Choosing operators to bound an electron attachment energy: 8 electrons in 6 orbitals of carbon suboxide

Carbon suboxide (C₃O₂, SMILES O=C=C=C=O, with its heavy atoms numbered from the left). It lies along z. Bond lengths in Å: C2–C3, C3–C4 1.27; C4–O5 1.16. We keep 8 electrons in 6 localized RHF/6-31G orbitals, and freeze the other 26. Filled in the mean field: 1 = πx(C4–O5), 2 = πy(C4–O5), 3 = πx(C2–C3–C4), 4 = πy(C2–C3–C4). Empty: 5 = πx*(C3–C4–O5), 6 = πy*(C3–C4–O5).

Let a_p and b_p remove an up and a down electron from orbital p, and E_pq = a_p†a_q + b_p†b_q. Then H = Σ h_pq E_pq + ½ Σ (pq|rs) (E_pq E_rs − δ_qr E_ps) is defined by these rounded integrals, with h_pq = h_qp and (pq|rs) = (qp|rs) = (rs|pq). Any others are set to zero. That can drop small repulsion integrals. With that and the rounding, this H is only a model of the active space. Energies are in millihartree.
h11 = −3387, h22 = −3387, h33 = −2763, h44 = −2763, h55 = −2818, h66 = −2818, h13 = −142, h15 = −136, h24 = −142, h26 = −136, h35 = 133, h46 = 133
(11|11) = 645, (11|22) = 589, (11|33) = 251, (11|44) = 245, (11|55) = 467, (11|66) = 439, (22|22) = 645, (22|33) = 245, (22|44) = 251, (22|55) = 439, (22|66) = 467, (33|33) = 457, (33|44) = 422, (33|55) = 377, (33|66) = 357, (44|44) = 457, (44|55) = 357, (44|66) = 377, (55|55) = 521, (55|66) = 482, (66|66) = 521
(12|12) = 28, (13|13) = 15, (15|15) = 118, (16|16) = 11, (24|24) = 15, (25|25) = 11, (26|26) = 118, (34|34) = 18, (35|35) = 78, (46|46) = 78, (56|56) = 20
(11|13) = 20, (11|15) = 130, (11|24) = 20, (11|26) = 110, (11|35) = −75, (11|46) = −68, (22|13) = 20, (22|15) = 110, (22|24) = 20, (22|26) = 130, (22|35) = −68, (22|46) = −75, (33|15) = −63, (33|26) = −56, (33|35) = 52, (33|46) = 43, (44|15) = −56, (44|26) = −63, (44|35) = 43, (44|46) = 52, (55|13) = 36, (55|15) = −24, (55|24) = 31, (55|26) = −17, (55|35) = −63, (55|46) = −53, (66|13) = 31, (66|15) = −17, (66|24) = 36, (66|26) = −24, (66|35) = −53, (66|46) = −63
(12|16) = 10, (12|25) = 10, (12|56) = 14, (13|15) = −17, (13|24) = 12, (13|26) = −13, (13|35) = −29, (13|46) = −24, (15|24) = −13, (15|26) = 96, (16|25) = 11, (24|26) = −17, (24|35) = −24, (24|46) = −29, (34|56) = 10, (35|46) = 63

Let E₁ be the lowest energy of this finite-basis H for 8 electrons with total spin 0 (sector 1), and E₂ that for 9 electrons with total spin 1/2 (sector 2), in the same orbitals. To bound E₂ − E₁ we need both energies from both sides. ⟨H⟩ is linear in the moments γ_pq = ⟨E_pq⟩ and Γ(pq|rs) = ⟨E_pq E_rs⟩ − δ_qr γ_ps, the spin-free one- and two-electron reduced density matrices (RDMs). As H is real, we can take the state to be real, with γ_pq = γ_qp and Γ(pq|rs) = Γ(rs|pq) = Γ(qp|sr). Minimizing ⟨H⟩ over all values of the moments that meet a chosen set of necessary conditions is a semidefinite program, and gives a lower bound (the variational 2-RDM method, or bootstrap).

Our operators are the excitations E_pq, the triplet excitations M_pq = √6 b_p†a_q, the singlet pairs S_pq = b_q a_p + b_p a_q, the triplet pairs T_pq = √6 a_q a_p, the hole pairs S† and T†, and c_p = √2 a_p and c†. The square roots only clear fractions. Averaging a state over all directions of its spin leaves γ and Γ unchanged, so we always do so, for trial states too. Then γ and Γ determine the averages of our operators' products. Normal ordering gives
⟨S_pq†S_rs⟩ = Γ(pr|qs) + Γ(ps|qr)
⟨T_pq†T_rs⟩ = Γ(pr|qs) − Γ(ps|qr)
For holes, add 2δ_pq w_rs + 2δ_rs w_pq − δ_ps w_rq − δ_rq w_ps to each Γ(pq|rs), where w = δ − γ.

The N-representability conditions that we impose are:
- Sum rules, two for the number of electrons and one for the total spin: in sector 1, Σ γ_pp = 8, Σ_r Γ(pq|rr) = 7γ_pq and Σ_r Γ(pr|rq) = −2γ_pq, and in sector 2, Σ γ_pp = 9, Σ_r Γ(pq|rr) = 8γ_pq and Σ Γ(pq|qp) = −24.
- Box bounds: 0 ≤ γ_pp ≤ 2, 0 ≤ Γ(pp|qq) ≤ 4, and any other γ is within ±1 and Γ within ±2.
- ⟨A†A⟩ ≥ 0 for each single operator A above.
- The square O†O has ⟨O†O⟩ ≥ 0 for every real combination O of the operators in a chosen basis, so that their moment matrix ⟨A†B⟩ is positive semidefinite. It has a block for each type of operator, and the constant 1 counts as type E. Complete blocks give the P (S, T), Q (S†, T†) and G (E, M) conditions.

This H is small enough to diagonalize, so we do that first. To make a trial state for each sector, we take the main kets of its exact lowest state, and optimize and round their amplitudes. Each trial state, which we don't normalize, gives an upper bound. In its kets, pq creates the singlet pair a_p†b_q† + a_q†b_p†, pp creates a_p†b_p†, and a lone p creates a_p†.
ψ₁ = 200|11 22 33 44⟩ − 17|11 33 44 66⟩ − 17|22 33 44 55⟩ − 13|11 22 33 66⟩ − 13|11 22 44 55⟩ − 11|15 26 33 44⟩ − 10|11 22 35 46⟩ − 4|11 22 33 46⟩ − 4|11 22 35 44⟩ − 4|15 33 44 66⟩ − 4|26 33 44 55⟩ − 3|11 22 35 66⟩ − 3|11 22 46 55⟩ − 3|11 26 33 44⟩ − 3|15 22 33 44⟩ + 2|12 33 44 56⟩ − |11 24 35 66⟩ + |11 26 35 44⟩ + |11 26 44 55⟩ + |11 44 55 66⟩ − |13 22 46 55⟩ + |13 24 55 66⟩ − |13 26 44 55⟩ + |15 22 33 46⟩ + |15 22 33 66⟩ − |15 24 33 66⟩ + |22 33 55 66⟩
Its energy is U₁ ≈ −14600.116, and its correlation energy, counted from its first ket, is 64. The orbitals hold 1.97, 1.97, 1.98, 1.98, 0.05 and 0.05 electrons.

ψ₂ = 100|11 22 33 44 5⟩ − 8|11 22 44 55 3⟩ − 8|11 33 44 66 5⟩ + 6|11 22 33 46 5⟩ + 6|26 33 44 55 1⟩ − 4|11 22 33 66 5⟩ + 3|11 22 46 55 3⟩ − 3|22 33 44 55 1⟩ + 3|33 44 55 66 1⟩ + 2|11 22 55 66 3⟩
Its energy is U₂ ≈ −14319.694, and its correlation energy, counted from the determinant of its most occupied natural orbitals, is 27. The orbitals hold 1.99, 1.98, 1.99, 1.99, 1.02 and 0.03 electrons. We also solve each sector with complete blocks beforehand, and use those bounds and the exact energies to decide when to stop.

Each sector's gap is its U minus its lower bound, a gain is a rise of that bound, and the window on E₂ − E₁ is the sum of the two gaps. We use one basis for both sectors. We start from 72 operators, and add 32 by a quick search in sector 1 that, after each solve, takes the candidate with the highest estimated gain per operator. That gives this basis:
Complete blocks: M, S, T
Block E: 1, E11, E15, E26, E33, E35, E44, E46, E51, E53, E62, E64
Block S†: all but S13†, S14†, S23†, S24†, S35†, S36†, S45† and S46†
Block T†: T12†, T16†, T25†, T34†, T36†, T45†, T56†
The bounds are then −14611.92 and −14331.77.

At each step we look for single operators or groups of up to three that would rule out either sector's minimizer, and shortlist them by cheap estimates that use the trial states. We try each candidate by solving both sectors again, and keep the one that narrows the window most per operator. Those that we show or work through are picked afterwards: the winner, the best for each sector alone, and a sample that favours the better ones. We give each with the lowest eigenvalue that its block would have at each sector's minimizer. It can gain only where that is negative. Choices are made before rounding, and ties or very near ties are broken arbitrarily. Gains, losses and computed bounds follow from the rounded gaps, so a very small gain or loss shows as zero. Moments, matrix entries, weights and other diagnostics are each rounded from unrounded values, so they can disagree in the last digits, or show as zero when small. Numbers are computed in floating point unless they are called proved. Proved bounds are rounded outwards, and their differences come from the printed numbers. By the minimizer we mean the optimal moments, taken near their analytic centre if they aren't unique.

The dual solution is a certificate: it writes ⟨H⟩ as the bound plus nonnegative terms, such as weighted squares. A term's slack is its value in ψ, so the slacks add up to the gap and show where the bound, or ψ, falls short. In a tight certificate, an operator's square can therefore have a large weight only if the operator nearly annihilates ψ. A certificate's split into squares isn't unique, so squares that we quote in different places can come from different splits.

Step 1. The gaps are 11.80 and 12.08. We try 23 candidates, and show 9.
Sector 1. Terms with most slack, taking at most one from each block: the square of E15 + 0.72 E26 + 0.53 E11 − 0.25 E44 + … with weight 195 has 3.0; the square of M43 + 0.99 M25 + 0.56 M23 − 0.41 M21 + … with weight 17 has 1.0; the square of S22† + 0.8 S26† + 0.47 S11† + 0.16 S33† + … with weight 65 has 0.8.
The minimizer in sector 2 has Γ(22|55) = 1.08 (2.00 in ψ₂). For A = S14† and B = S25†,
⟨A†A⟩ = 2 − γ11 − γ44 + Γ(11|44) + Γ(14|41) = 0
⟨A†B⟩ = Γ(12|45) + Γ(15|42) = 0.011, ⟨B†B⟩ = 2 − γ22 − γ55 + Γ(22|55) + Γ(25|52) = 0
So O = A − B has ⟨O†O⟩ = −0.022, against 0.0062 in ψ₂.
add | eigenvalue in sector 1 | in sector 2 | gain in sector 1 | in sector 2
E13, E22, E31 | −0.049 | −0.037 | 4.54 | 2.29
E16, E34, E56 | −0.034 | −0.012 | 0.75 | 0.26
E22 | −0.027 | −0.024 | 3.17 | 0.89
E22, E31 | −0.041 | −0.034 | 4.08 | 1.84
E24 | −0.031 | −0.020 | 1.56 | 0.72
S14† | −0.0081 | −0.011 | 0.16 | 0.22
S23† | −0.0074 | −0.019 | 0.16 | 0.53
S46† | −0.020 | −0.044 | 0.24 | 0.63
T23† | −0.078 | −0.052 | 1.18 | 1.18
We keep E22, which counts the electrons in πy(C4–O5). To see why E22 and E33 go together, note that E22|11 22 33 44⟩ = E33|11 22 33 44⟩. So this ket of ψ₁ is annihilated by E22 − E33. Its square averages to 0.074 in ψ₁, against 3.9 for E22 alone. The new certificate in sector 1 has E22 in the square of E15 + 0.84 E26 + 0.4 E22 − 0.29 E33 + 0.2 E62 + …, with weight 177, and its cross terms with E22 supply 147 of the coefficient 260 of Γ(22|26) in ⟨H⟩.

Step 2. The gaps are 8.63 and 11.19. We try 24 candidates, and show 9.
Sector 1. Slack in each block or other part of the certificate, leaving out any that rounds to zero: single operators 0.3, E 2.3, M 3.6, S 0.2, S† 1.6, T† 0.6.
Sector 1. The off-diagonal moments that lower the minimizer's energy most, relative to ψ₁, are Γ(11|26) = −0.066 (−0.048 in ψ₁; coefficient 220 in ⟨H⟩, counting every term with this moment), Γ(15|22) = −0.066 (−0.048 in ψ₁; coefficient 220 in ⟨H⟩) and Γ(15|15) = −0.193 (−0.161 in ψ₁; coefficient 118 in ⟨H⟩).
The minimizer in sector 1 has Γ(12|43) = 0.04 (0.00 in ψ₁; coefficient 0 in ⟨H⟩) and Γ(13|42) = −0.021 (0.000 in ψ₁; coefficient 24 in ⟨H⟩). For A = T14†, B = T23† and C = T34†,
⟨A†A⟩ = 6 − 3γ11 − 3γ44 + Γ(11|44) − Γ(14|41) = 0.00
⟨A†B⟩ = Γ(12|43) − Γ(13|42) = 0.06, ⟨B†B⟩ = 6 − 3γ22 − 3γ33 + Γ(22|33) − Γ(23|32) = 0.00
⟨A†C⟩ = −3γ13 + Γ(13|44) − Γ(14|43) = 0.04, ⟨B†C⟩ = 3γ24 + Γ(23|34) − Γ(24|33) = −0.04, ⟨C†C⟩ = 6 − 3γ33 − 3γ44 + Γ(33|44) − Γ(34|43) = 0.03
So O = A − B − 0.7C has ⟨O†O⟩ = −0.22, against 0.018 in ψ₁.
add | eigenvalue 1 | eigenvalue 2 | gain 1 | gain 2
E21, E25, E43 | −0.034 | −0.013 | 0.86 | 0.27
E25, E43 | −0.019 | −0.011 | 0.38 | 0.21
E66 | −0.0035 | −0.0064 | 0.09 | 0.26
S23† | −0.0045 | −0.011 | 0.06 | 0.25
S35†, S46† | −0.016 | −0.076 | 0.38 | 1.45
S36† | −0.0040 | −0.015 | 0.16 | 0.71
T14† | −0.070 | −0.053 | 1.15 | 1.02
T14†, T23† | −0.11 | −0.054 | 2.29 | 2.45
T23† | −0.070 | −0.053 | 1.15 | 1.02
We keep T14† and T23†. Since T14† puts an electron into the nearly full πx(C4–O5), it nearly annihilates ψ₂, and its square averages to about 0 there. The new certificate in sector 2 has T14† in the square of T14† − 0.31 T34† − 0.18 T36† + 0.13 T25† + …, with weight 54, and its cross terms with T14† supply −14 of the coefficient −26 of Γ(15|42) in ⟨H⟩.

Step 3. The gaps are 6.34 and 8.74. We try 21 candidates, and show 7.
Sector 2. Slack by part: single operators 0.2, E 2.0, M 3.7, S 0.3, S† 1.9, T† 0.6.
Sector 2. Terms with most slack: the square of E35 + 0.43 E46 + 0.37 E26 − 0.84 + … with weight 187 has 1.3; the square of M15 + 0.93 M33 + 0.52 M44 + 0.5 M26 + … with weight 17 has 1.3.
The minimizer in sector 2 has Γ(16|61) = −0.53 (−0.03 in ψ₂; coefficient 11 in ⟨H⟩) and γ66 = 0.53 (0.03 in ψ₂). For A = S16† and B = S23†,
⟨A†A⟩ = 2 − γ11 − γ66 + Γ(11|66) + Γ(16|61) = 0.000
⟨A†B⟩ = Γ(12|63) + Γ(13|62) = 0.0047, ⟨B†B⟩ = 2 − γ22 − γ33 + Γ(22|33) + Γ(23|32) = 0
So O = A − B has ⟨O†O⟩ = −0.0094, against 0.0044 in ψ₂.
add | eigenvalue 1 | eigenvalue 2 | gain 1 | gain 2
E13 | −0.0040 | −0.0039 | 0.45 | 0.34
E31 | −0.0040 | −0.0055 | 0.37 | 0.47
E42 | −0.0040 | −0.0055 | 0.37 | 0.47
S13† | −0.020 | −0.015 | 0.10 | 0.05
S23† | −0.00082 | −0.0074 | 0.01 | 0.07
S35†, S46† | −0.0064 | −0.043 | 0.22 | 0.90
S36† | −0.0066 | −0.015 | 0.16 | 0.46
We keep E31, which moves an electron from πx(C4–O5) to πx(C2–C3–C4). Since E31 puts an electron into the nearly full πx(C2–C3–C4), it nearly annihilates ψ₂, and its square averages to only 0.0083 there. The new certificate in sector 2 has E31 in the square of E46 + 0.79 E15 + 0.73 E35 − 0.24 E31 − 1.13 + …, with weight 119, and its cross terms with E31 supply −42 of the coefficient −58 of Γ(13|35) in ⟨H⟩.

Step 4. The gaps are 5.97 and 8.27. We try 20 candidates, and show 9.
The minimizer in sector 2 has Γ(11|55) = 1.03 (2.02 in ψ₂) and Γ(46|64) = −0.51 (−0.01 in ψ₂; coefficient 78 in ⟨H⟩). For A = S15† and B = S46†,
⟨A†A⟩ = 2 − γ11 − γ55 + Γ(11|55) + Γ(15|51) = 0.004
⟨A†B⟩ = Γ(14|56) + Γ(16|54) = −0.028, ⟨B†B⟩ = 2 − γ44 − γ66 + Γ(44|66) + Γ(46|64) = 0.011
So O = A + 0.9B has ⟨O†O⟩ = −0.037, against 0.014 in ψ₂.
add | eigenvalue 1 | eigenvalue 2 | gain 1 | gain 2
E24, E66 | −0.0059 | −0.0086 | 0.84 | 0.64
E25, E36, E45 | −0.013 | −0.12 | 0.18 | 0.84
E36, E45 | −0.0056 | −0.11 | 0.01 | 0.84
E55 | −0.0023 | −0.0078 | 0.20 | 0.38
E66 | −0.0023 | −0.0085 | 0.20 | 0.38
S13† | −0.017 | −0.0072 | 0.13 | 0.04
S46† | −0.0034 | −0.030 | 0.09 | 0.34
T15†, T35† | −0.020 | −0.010 | 0.34 | 0.07
T35†, T46† | −0.025 | −0.18 | 0.10 | 0.92
We keep E24 and E66. The sum E22 + E44 + E66 counts the electrons in πy(C4–O5), πy(C2–C3–C4) and πy*(C3–C4–O5) together, and that number fluctuates much less than its parts: its variance is 0 in ψ₁, against 0.073 for E66 alone. The new certificate in sector 1 has E66 in the square of E44 + 0.95 E66 + 0.94 E22 + 0.32 E24 − 3.84 + …, with weight 61, and its cross terms with E66 supply 37 of the coefficient 72 of Γ(24|66) in ⟨H⟩.

Step 5. The gaps are 5.13 and 7.63. We try 17 candidates, and show 8.
Sector 1. Terms with most slack: the square of E26 + 0.99 E15 + 0.39 E22 − 0.71 + … with weight 175 has 0.9; the square of S22† + 0.96 S11† + 0.48 S26† + 0.48 S15† + … with weight 42 has 0.45.
The minimizer in sector 1 has Γ(14|34) = −0.006 (0.000 in ψ₁; coefficient 0 in ⟨H⟩) and Γ(12|32) = 0.006 (0.000 in ψ₁; coefficient 0 in ⟨H⟩). For A = S13†, B = S44† and C = S22†,
⟨A†A⟩ = 2 − γ11 − γ33 + Γ(11|33) + Γ(13|31) = 0.001
⟨A†B⟩ = 2Γ(14|34) = −0.012, ⟨B†B⟩ = 4 − 4γ44 + 2Γ(44|44) = 0.022
⟨A†C⟩ = 2Γ(12|32) = 0.012, ⟨B†C⟩ = 2Γ(24|24) = 0.024, ⟨C†C⟩ = 4 − 4γ22 + 2Γ(22|22) = 0.04
So O = A + 0.7B − 0.5C has ⟨O†O⟩ = −0.024, against 0.0029 in ψ₁.
add | eigenvalue 1 | eigenvalue 2 | gain 1 | gain 2
E13 | −0.0018 | −0.0020 | 0.17 | 0.09
E25, E45 | −0.0076 | −0.0016 | 0.15 | 0.00
E42 | −0.0039 | −0.0053 | 0.31 | 0.38
S13† | −0.020 | −0.0070 | 0.07 | 0.02
S36† | −0.0032 | −0.012 | 0.08 | 0.49
S45† | −0.0083 | −0.013 | 0.23 | 0.48
S46† | −0.0051 | −0.019 | 0.15 | 0.26
T26†, T35†, T46† | −0.032 | −0.20 | 0.35 | 1.08
We keep S45†, which puts a singlet pair into πy(C2–C3–C4) and πx*(C3–C4–O5). Note that S45†|11 22 33 46 5⟩ = −S56†|11 22 33 44 5⟩. These kets have amplitudes 6 and 100 in ψ₂, so they cancel in S45† + 0.06 S56†. Its square averages to 0.0018 in ψ₂, against 0.0050 for S45† alone. The new certificate in sector 2 has S45† in the square of S34† + 0.54 S45† − 0.25 S16† + 0.11 S25† + 0.06 S56† + …, with weight 103, and its cross terms with S45† supply 12 of the coefficient 62 of Γ(24|55) in ⟨H⟩.

Step 6. The gaps are 4.90 and 7.15. We try 16 candidates, and show 7.
Sector 1. Off the diagonal, the energy is lowered most by Γ(15|22) = −0.064 (−0.048 in ψ₁; coefficient 220 in ⟨H⟩), Γ(11|26) = −0.062 (−0.048 in ψ₁; coefficient 220 in ⟨H⟩), Γ(26|26) = −0.185 (−0.161 in ψ₁; coefficient 118 in ⟨H⟩) and Γ(15|15) = −0.183 (−0.161 in ψ₁; coefficient 118 in ⟨H⟩).
The minimizer in sector 2 has γ66 = 0.54 (0.03 in ψ₂) and Γ(16|61) = −0.53 (−0.03 in ψ₂; coefficient 11 in ⟨H⟩). For A = S16† and B = S23†,
⟨A†A⟩ = 2 − γ11 − γ66 + Γ(11|66) + Γ(16|61) = 0.000
⟨A†B⟩ = Γ(12|63) + Γ(13|62) = 0.0065, ⟨B†B⟩ = 2 − γ22 − γ33 + Γ(22|33) + Γ(23|32) = 0
So O = A − B has ⟨O†O⟩ = −0.013, against 0.0044 in ψ₂.
add | eigenvalue 1 | eigenvalue 2 | gain 1 | gain 2
E42 | −0.0036 | −0.0057 | 0.30 | 0.33
S13† | −0.014 | −0.0034 | 0.09 | 0.01
S23† | −0.0055 | −0.011 | 0.07 | 0.20
S35† | −0.0031 | −0.030 | 0.08 | 0.13
S36† | −0.0080 | −0.013 | 0.20 | 0.60
T15†, T35† | −0.011 | −0.011 | 0.19 | 0.08
T26†, T46† | −0.010 | −0.013 | 0.12 | 0.16
We keep S36†, which puts a singlet pair into πx(C2–C3–C4) and πy*(C3–C4–O5). Note that S36†|11 22 44 55 3⟩ = S56†|11 22 33 44 5⟩. These kets have amplitudes −8 and 100 in ψ₂, so they cancel in S36† + 0.08 S56†. Its square averages to 0.0012 in ψ₂, against 0.0071 for S36† alone. The new certificate in sector 2 has S36† in the square of S34† + 0.89 S36† − 0.47 S45† + 0.08 S56† + …, with weight 46, and its cross terms with S36† supply 83 of the coefficient 86 of Γ(33|46) in ⟨H⟩.

Step 7. The gaps are 4.70 and 6.55. We try 14 candidates, and show 8.
The minimizer in sector 2 has γ66 = 0.53 (0.03 in ψ₂) and Γ(16|61) = −0.53 (−0.03 in ψ₂; coefficient 11 in ⟨H⟩). For A = S16† and B = S23†,
⟨A†A⟩ = 2 − γ11 − γ66 + Γ(11|66) + Γ(16|61) = 0
⟨A†B⟩ = Γ(12|63) + Γ(13|62) = 0.0044, ⟨B†B⟩ = 2 − γ22 − γ33 + Γ(22|33) + Γ(23|32) = 0
So O = A − B has ⟨O†O⟩ = −0.0088, against 0.0044 in ψ₂.
add | eigenvalue 1 | eigenvalue 2 | gain 1 | gain 2
E42 | −0.0044 | −0.0055 | 0.44 | 0.37
S13† | −0.021 | −0.0042 | 0.06 | 0.03
S23† | −0.0064 | −0.010 | 0.12 | 0.15
S24† | −0.024 | −0.0076 | 0.06 | 0.04
S35†, S46† | −0.0074 | −0.051 | 0.49 | 1.08
S46† | −0.0074 | −0.015 | 0.32 | 0.38
T26†, T35†, T46† | −0.027 | −0.19 | 0.22 | 1.12
T26†, T46† | −0.010 | −0.014 | 0.14 | 0.21
We keep E42, which moves an electron from πy(C4–O5) to πy(C2–C3–C4). The new certificate in sector 1 has E42 in the square of E46 + 0.99 E35 − 0.23 E42 − 1.03 + …, with weight 129, and its cross terms with E42 supply all of the coefficient −58 of Γ(24|46) in ⟨H⟩.

Step 8. The gaps are 4.26 and 6.18. We try 14 candidates, and show 7.
The minimizer in sector 2 has Γ(33|55) = 1.04 (2.02 in ψ₂) and Γ(46|64) = −0.51 (−0.01 in ψ₂; coefficient 78 in ⟨H⟩). For A = S35† and B = S46†,
⟨A†A⟩ = 2 − γ33 − γ55 + Γ(33|55) + Γ(35|53) = 0.01
⟨A†B⟩ = Γ(34|56) + Γ(36|54) = 0.049, ⟨B†B⟩ = 2 − γ44 − γ66 + Γ(44|66) + Γ(46|64) = 0.01
So O = A − B has ⟨O†O⟩ = −0.078, against 0.017 in ψ₂.
add | eigenvalue 1 | eigenvalue 2 | gain 1 | gain 2
S23† | −0.0010 | −0.0089 | 0.01 | 0.13
S24† | −0.030 | −0.0063 | 0.05 | 0.04
S35† | −0.0047 | −0.014 | 0.16 | 0.19
S35†, S46† | −0.0065 | −0.048 | 0.38 | 0.99
S46† | −0.0061 | −0.013 | 0.19 | 0.28
T15†, T26† | −0.0051 | −0.062 | 0.00 | 0.21
T15†, T35†, T46† | −0.046 | −0.17 | 0.26 | 1.09
We keep S35† and S46†. Note that S46†|11 22 33 46 5⟩ = −S66†|11 22 33 44 5⟩. These kets have amplitudes 6 and 100 in ψ₂, so they cancel in S46† + 0.06 S66†. Its square averages to 0.0047 in ψ₂, against 0.017 for S46† alone. The new certificate in sector 2 has S46† in the square of S44† + 0.81 S46† − 0.32 S35† − 0.29 S22† + 0.05 S66† + …, with weight 37, and its cross terms with S46† supply all of the coefficient −34 of Γ(24|26) in ⟨H⟩.

Step 9. The gaps are 3.88 and 5.19. We try 13 candidates, and show 9.
The minimizer in sector 1 has Γ(36|54) = 0.017 (0.000 in ψ₁; coefficient 0 in ⟨H⟩) and γ66 = 0.057 (0.051 in ψ₁). For A = T35†, B = T46† and C = T26†,
⟨A†A⟩ = 6 − 3γ33 − 3γ55 + Γ(33|55) − Γ(35|53) = 0
⟨A†B⟩ = Γ(34|56) − Γ(36|54) = −0.027, ⟨B†B⟩ = 6 − 3γ44 − 3γ66 + Γ(44|66) − Γ(46|64) = 0
⟨A†C⟩ = Γ(23|65) − Γ(25|63) = −0.020, ⟨B†C⟩ = −3γ24 + Γ(24|66) − Γ(26|64) = −0.010, ⟨C†C⟩ = 6 − 3γ22 − 3γ66 + Γ(22|66) − Γ(26|62) = 0
So O = A + 0.9B + 0.7C has ⟨O†O⟩ = −0.089, against 0.0003 in ψ₁.
add | eigenvalue 1 | eigenvalue 2 | gain 1 | gain 2
E12, E34, E56 | −0.0052 | 0 | 0.10 | 0.00
E13 | −0.0029 | −0.0047 | 0.10 | 0.28
E16, E25 | −0.013 | −0.029 | 0.03 | 0.15
S13† | −0.024 | −0.0085 | 0.08 | 0.14
T15†, T26† | −0.0067 | −0.070 | 0.01 | 0.20
T15†, T35†, T46† | −0.040 | −0.026 | 0.30 | 0.35
T26†, T35† | −0.020 | −0.015 | 0.01 | 0.02
T26†, T35†, T46† | −0.039 | −0.026 | 0.31 | 0.35
T35†, T46† | −0.027 | −0.026 | 0.14 | 0.11
We keep E13, which moves an electron from πx(C2–C3–C4) to πx(C4–O5). The new certificate in sector 2 has E13 in the square of E15 + 0.85 E26 + 0.61 E42 − 0.47 E13 + …, with weight 33, and its cross terms with E13 supply −31 of the coefficient −34 of Γ(13|51) in ⟨H⟩.

Step 10. The gaps are 3.78 and 4.91. We try 12 candidates, and show 6.
The minimizer in sector 1 has Γ(36|54) = 0.016 (0.000 in ψ₁; coefficient 0 in ⟨H⟩) and γ55 = 0.057 (0.051 in ψ₁). For A = T46†, B = T35† and C = T15†,
⟨A†A⟩ = 6 − 3γ44 − 3γ66 + Γ(44|66) − Γ(46|64) = 0
⟨A†B⟩ = Γ(34|56) − Γ(36|54) = −0.025, ⟨B†B⟩ = 6 − 3γ33 − 3γ55 + Γ(33|55) − Γ(35|53) = 0
⟨A†C⟩ = Γ(14|56) − Γ(16|54) = −0.015, ⟨B†C⟩ = −3γ13 + Γ(13|55) − Γ(15|53) = −0.009, ⟨C†C⟩ = 6 − 3γ11 − 3γ55 + Γ(11|55) − Γ(15|51) = 0
So O = A + 0.9B + 0.7C has ⟨O†O⟩ = −0.077, against 0.0003 in ψ₁.
add | eigenvalue 1 | eigenvalue 2 | gain 1 | gain 2
E12, E34, E56 | −0.0038 | 0 | 0.09 | 0.00
S13† | −0.021 | −0.0064 | 0.07 | 0.06
S14† | −0.0029 | −0.0060 | 0.03 | 0.10
S14†, S23† | −0.010 | −0.010 | 0.09 | 0.22
T15†, T35†, T46† | −0.034 | −0.024 | 0.32 | 0.24
T26†, T46† | −0.0094 | −0.011 | 0.20 | 0.13
We keep T15†, T35† and T46†. The new certificate in sector 1 has T15† in the square of T15† + 0.29 T35† + …, with weight 57, and its cross terms with T15† supply −97 of the coefficient −284 of γ13 in ⟨H⟩.

Step 11. The gaps are 3.46 and 4.67. We try 11 candidates, and show 6.
Sector 1. Terms with most slack: the square of E26 + 0.96 E15 + 0.33 E11 − 1.11 + … with weight 176 has 0.7; the square of S11† + 0.98 S22† + 0.49 S15† + 0.49 S26† + … with weight 32 has 0.42; the square of M15 + 0.99 M26 − 0.7 M11 − 0.57 M22 + … with weight 25 has 0.28.
Sector 2. Slack by part: E 1.58, M 1.23, S 0.39, S† 1.01, T† 0.46.
Sector 2. Terms with most slack: the square of E15 + 0.64 E35 + 0.29 E31 − 0.77 + … with weight 51 has 0.7; the square of S22† + 0.64 S44† + 0.63 S11† + 0.15 S26† + … with weight 67 has 0.5.
The minimizer in sector 2 has γ66 = 0.54 (0.03 in ψ₂). For A = T13† and B = T46†,
⟨A†A⟩ = 6 − 3γ11 − 3γ33 + Γ(11|33) − Γ(13|31) = 0
⟨A†B⟩ = Γ(14|36) − Γ(16|34) = 0.0070, ⟨B†B⟩ = 6 − 3γ44 − 3γ66 + Γ(44|66) − Γ(46|64) = 0
So O = A − B has ⟨O†O⟩ = −0.014, against 0 in ψ₂.
add | eigenvalue 1 | eigenvalue 2 | gain 1 | gain 2
E12, E16 | −0.0025 | 0 | 0.03 | 0.00
S13† | −0.0076 | −0.0058 | 0.03 | 0.08
S23† | −0.0033 | −0.0070 | 0.02 | 0.16
T13† | −0.0017 | −0.0073 | 0.04 | 0.06
T13†, T24† | −0.028 | −0.0092 | 0.08 | 0.08
T26† | −0.016 | −0.062 | 0.18 | 0.30
We keep T26†, which puts a triplet pair into πy(C4–O5) and πy*(C3–C4–O5).

Step 12. The gaps are 3.28 and 4.37. We try 10 candidates, and show 8.
The minimizer in sector 1 has Γ(14|34) = −0.004 (0.000 in ψ₁; coefficient 0 in ⟨H⟩). For A = S13†, B = S44† and C = S66†,
⟨A†A⟩ = 2 − γ11 − γ33 + Γ(11|33) + Γ(13|31) = 0
⟨A†B⟩ = 2Γ(14|34) = −0.009, ⟨B†B⟩ = 4 − 4γ44 + 2Γ(44|44) = 0.021
⟨A†C⟩ = 2Γ(16|36) = −0.01, ⟨B†C⟩ = 2Γ(46|46) = −0.27, ⟨C†C⟩ = 4 − 4γ66 + 2Γ(66|66) = 3.83
So O = A + 0.9B + 0.06C has ⟨O†O⟩ = −0.016, against 0.0024 in ψ₁.
add | eigenvalue 1 | eigenvalue 2 | gain 1 | gain 2
E12, E43, E65 | −0.018 | 0 | 0.00 | 0.00
E21, E34 | −0.014 | 0 | 0.00 | 0.00
E21, E34, E65 | −0.021 | 0 | 0.00 | 0.00
S13† | −0.013 | −0.011 | 0.04 | 0.11
S14† | −0.0034 | −0.0068 | 0.03 | 0.11
S24† | −0.013 | −0.011 | 0.04 | 0.11
T13†, T24† | −0.064 | −0.018 | 0.01 | 0.10
T24† | −0.0050 | −0.012 | 0.00 | 0.06
We keep S13†, which puts a singlet pair into πx(C4–O5) and πx(C2–C3–C4).

With 17 operators added, the gaps are 3.24 and 4.26. We stop here to keep the program small. Complete blocks would leave 2.454 and 3.62.

The sum-of-squares certificate for the conditions that we chose, rounded to rational numbers and verified in exact arithmetic, proves E₁ ≥ −14603.36. These are some of its main squares:
weight | operator | slack
248 | E15 + 0.48 E26 + 0.41 E22 − 1.15 + … | 0.54
204 | E46 + 0.47 E35 + 0.28 E33 − 0.8 + … | 0.35
186 | E26 + 0.29 E11 − 0.22 E44 + 0.39 + … | 0.23
153 | E35 + 0.25 E44 − 0.11 E22 − 0.4 + … | 0.16

The sum-of-squares certificate for the conditions that we chose, rounded to rational numbers and verified in exact arithmetic, proves E₂ ≥ −14323.96. These are some of its main squares:
weight | operator | slack
228 | E26 + 0.83 E15 + 0.18 E22 − 0.22 + … | 0.30
213 | T12† + 0.19 T16† − 0.18 T25† + 0.07 T56† + … | 0.07
205 | E35 + 0.74 E46 − 0.16 E42 − 0.4 + … | 0.33
130 | S22† + 0.33 S26† + 0.1 S66† + 0.06 S44† + … | 0.24

With the trial states, we have proved −14603.36 ≤ E₁ ≤ −14600.11 and −14323.96 ≤ E₂ ≤ −14319.69, and so 276.15 ≤ E₂ − E₁ ≤ 283.67. In particular, sector 1 is the lower. This holds for this rounded H, and is not a bound for the real molecule. Our earlier diagonalization gave E₂ − E₁ ≈ 280.63.